Bounds on the charge dispersion of a superconducting island with Josephson energy −12 cos φ + 2.4 cos 2φ − 1.2 cos 3φ

A superconducting island has H = 4(n − g)² + V in units of its charging energy e²/2C, with V = −12 cos φ + 2.4 cos 2φ − 1.2 cos 3φ. The phase φ has period 2π, and n = −i d/dφ counts Cooper pairs, with no cut-off. The offset charge is g. V has a local minimum of −10.8 at φ = 0; a local maximum of 15.6 at φ = π. Bound the charge dispersion, Δ, which is the ground energy at g = ½ minus that at g = 0.

Bounds, including derived ones, are rounded outwards (lower ones down, upper ones up). Percentages and the relative width of Δ's interval come from the printed numbers, and keep two significant digits.

Gauging g away makes ψ periodic at g = 0 and antiperiodic at g = ½. Let E₀ be the lowest periodic level, and E₊ and E₋ the lowest even and odd antiperiodic ones, so that Δ = min(E₊, E₋) − E₀. In z = cos φ, V = −4.8z³ + 4.8z² − 8.4z − 2.4. Each of these states has the sign of a known function G, so μₜ = ∫zᵗ Gψ dφ are moments of a positive measure (Handy and Bessis). Write (H − E)Gh = GR, with primes for d/dz. Then ∫GRψ = 0 for h = zᵗ is their recursion, and their Hankel minors are nonnegative.
For E₀, with G = 1 and μ₀ = 1:
  R = (4z² − 4)h″ + 4zh′ + (−4.8z³ + 4.8z² − 8.4z − 2.4 − E)h
  −4.8μₜ₊₃ + 4.8μₜ₊₂ − 8.4μₜ₊₁ + [0.8(5t² − 3) − E]μₜ − 4t(t − 1)μₜ₋₂ = 0
  μ₃ = (−12 − 5E − 42μ₁ + 24μ₂)/24
  μ₄ = (−12 − 5E − 34μ₁ − 5Eμ₁ − 18μ₂)/24
  μ₅ = (−124 + 15E + 158μ₁ − 20Eμ₁ + 32μ₂ − 20Eμ₂)/96
For E₊, with G = cos(φ/2) and μ₀ = 1:
  R = (4z² − 4)h″ + (8z − 4)h′ + (−4.8z³ + 4.8z² − 8.4z − 1.4 − E)h
  −4.8μₜ₊₃ + 4.8μₜ₊₂ − 8.4μₜ₊₁ + [0.2(20t² + 20t − 7) − E]μₜ − 4tμₜ₋₁ − 4t(t − 1)μₜ₋₂ = 0
  μ₃ = (−7 − 5E − 42μ₁ + 24μ₂)/24
  μ₄ = (−27 − 5E − 9μ₁ − 5Eμ₁ − 18μ₂)/24
  μ₅ = (−219 + 15E + 98μ₁ − 20Eμ₁ + 212μ₂ − 20Eμ₂)/96
  μ₂μ₄ − μ₃² = (−49 − 70E − 25E² − 588μ₁ − 420Eμ₁ − 312μ₂ + 120Eμ₂ − 1764μ₁² + 1800μ₁μ₂ − 120Eμ₁μ₂ − 1008μ₂²)/576 ≥ 0
For E₋, with G = sin(φ/2) and μ₀ = 1:
  R = (4z² − 4)h″ + (8z + 4)h′ + (−4.8z³ + 4.8z² − 8.4z − 1.4 − E)h
  −4.8μₜ₊₃ + 4.8μₜ₊₂ − 8.4μₜ₊₁ + [0.2(20t² + 20t − 7) − E]μₜ + 4tμₜ₋₁ − 4t(t − 1)μₜ₋₂ = 0
  μ₃ = (−7 − 5E − 42μ₁ + 24μ₂)/24
  μ₄ = (13 − 5E − 9μ₁ − 5Eμ₁ − 18μ₂)/24
  μ₅ = (−59 + 15E + 418μ₁ − 20Eμ₁ + 212μ₂ − 20Eμ₂)/96
  μ₂μ₄ − μ₃² = (−49 − 70E − 25E² − 588μ₁ − 420Eμ₁ + 648μ₂ + 120Eμ₂ − 1764μ₁² + 1800μ₁μ₂ − 120Eμ₁μ₂ − 1008μ₂²)/576 ≥ 0

An h with R > 0 contradicts this, and so excludes E. For G = 1 and E = −6.611,
  h = z⁷ + 40z⁶ + 200z⁵ + 540z⁴ + 820z³ + 3600z² + 9400z + 6848
  h′ = 7z⁶ + 240z⁵ + 1000z⁴ + 2160z³ + 2460z² + 7200z + 9400
  h″ = 42z⁵ + 1200z⁴ + 4000z³ + 6480z² + 4920z + 7200
  R = −4.8z¹⁰ − 187.2z⁹ − 776.4z⁸ − 1767.789z⁷ + 2904.44z⁶ + 2794.2z⁵ − 2694.06z⁴ − 1017.38z³ + 750z² − 19.8z + 36.928
R is positive for −1 < z < 1, with minimum 7.5 at z ≈ 0.679. As h > 0 too, the local energy E + R/h exceeds E, and E₀ > −6.611 (Barta).
For G = 1 and E = −6.605,
  h = −z⁷ − 30z⁶ − 160z⁵ − 430z⁴ − 650z³ − 2860z² − 7470z − 5428
  h′ = −7z⁶ − 180z⁵ − 800z⁴ − 1720z³ − 1950z² − 5720z − 7470
  h″ = −42z⁵ − 900z⁴ − 3200z³ − 5160z² − 3900z − 5720
  R = 4.8z¹⁰ + 139.2z⁹ + 632.4z⁸ + 1347.795z⁷ − 2046.15z⁶ − 2284.8z⁵ + 1859.85z⁴ + 889.15z³ − 452.7z² − 96.15z + 55.26
R is positive for −1 < z < 1, with minimum 5.9 at z ≈ 0.913. Here h < 0, so the local energy E + R/h is below E, and E₀ < −6.605.
For G = cos(φ/2) and E = −6.603,
  h = z⁷ + 40z⁶ + 200z⁵ + 900z⁴ + 1300z³ + 3700z² + 16120z + 18100
  h′ = 7z⁶ + 240z⁵ + 1000z⁴ + 3600z³ + 3900z² + 7400z + 16120
  h″ = 42z⁵ + 1200z⁴ + 4000z³ + 10800z² + 7800z + 7400
  R = −4.8z¹⁰ − 187.2z⁹ − 776.4z⁸ − 3466.797z⁷ + 3300.12z⁶ + 4832.6z⁵ − 2653.3z⁴ − 1820.1z³ + 723.1z² − 7.64z + 94.3
R is positive for −1 < z < 1, with minimum 30 at z ≈ 0.617. Also h > 0, so E₊ > −6.603.
For G = cos(φ/2) and E = −6.597,
  h = −z⁷ − 30z⁶ − 100z⁵ − 450z⁴ − 680z³ − 1900z² − 8310z − 9310
  h′ = −7z⁶ − 180z⁵ − 500z⁴ − 1800z³ − 2040z² − 3800z − 8310
  h″ = −42z⁵ − 900z⁴ − 2000z³ − 5400z² − 4080z − 3800
  R = 4.8z¹⁰ + 139.2z⁹ + 344.4z⁸ + 1702.803z⁷ − 3223.91z⁶ − 1995.7z⁵ + 3741.35z⁴ − 213.96z³ − 598.3z² + 56.93z + 55.93
R is positive for −1 < z < 1. Here h < 0, so the local energy E + R/h is below E, and E₊ < −6.597.
Together these prove 0.002 < E₊ − E₀ < 0.014. The table has the best bounds found as more moments are used, each with an exactly checked h. Diagonalization guides the search for E.

moments up to | E₀ | E₊ | E₋ | Δ | seconds
z⁴ | [−9.0, −2.3] | [−8.2, −4.9] | [−4.4, 4.7] | ≤ 4.1 | 0.06
z⁶ | [−6.92, −6.29] | [−6.79, −6.45] | [0.1, 1.05] | ≤ 0.47 | 0.06
z⁸ | [−6.617, −6.599] | [−6.6042, −6.5967] | [0.698, 0.7088] | ≤ 0.0203 | 0.08
z¹⁰ | [−6.60822, −6.60753] | [−6.60021, −6.60000] | [0.7042, 0.70526] | [0.00732, 0.00822] | 0.1
z¹² | [−6.6078801, −6.6078715] | [−6.6000997, −6.6000959] | [0.7048088, 0.7048163] | [0.0077718, 0.0077842] | 0.1
z¹⁶ | [−6.60787581, −6.60787580] | [−6.60009768, −6.60009767] | [0.70481306, 0.70481307] | [0.00777812, 0.00777814] | 0.2

The last interval for Δ has a width of 2.6×10⁻⁶ times its midpoint. At g = ½ the ground state is even about φ = 0 in this gauge, and the first excitation energy lies in [7.30491073, 7.30491075].

The same method gives Δ as the capacitance is scaled, with V and the unit of energy kept. The semiclassical estimate is 2ω exp(−S)/√(eπ), where ω is a well's harmonic quantum and S the action under the barrier at ω/2 above the minimum.

factor | Δ | ω | S | estimate | against the nearer bound
0.5 | [0.122665, 0.122705] | 14.53 | 3.567 | 0.281 | 130% above
1 | [0.00777812, 0.00777814] | 10.28 | 6.050 | 0.0166 | 110% above
2 | [0.000163499, 0.000163515] | 7.266 | 9.698 | 3.05×10⁻⁴ | 87% above
3 | [0.00000852447, 0.00000852470] | 5.933 | 12.534 | 1.46×10⁻⁵ | 71% above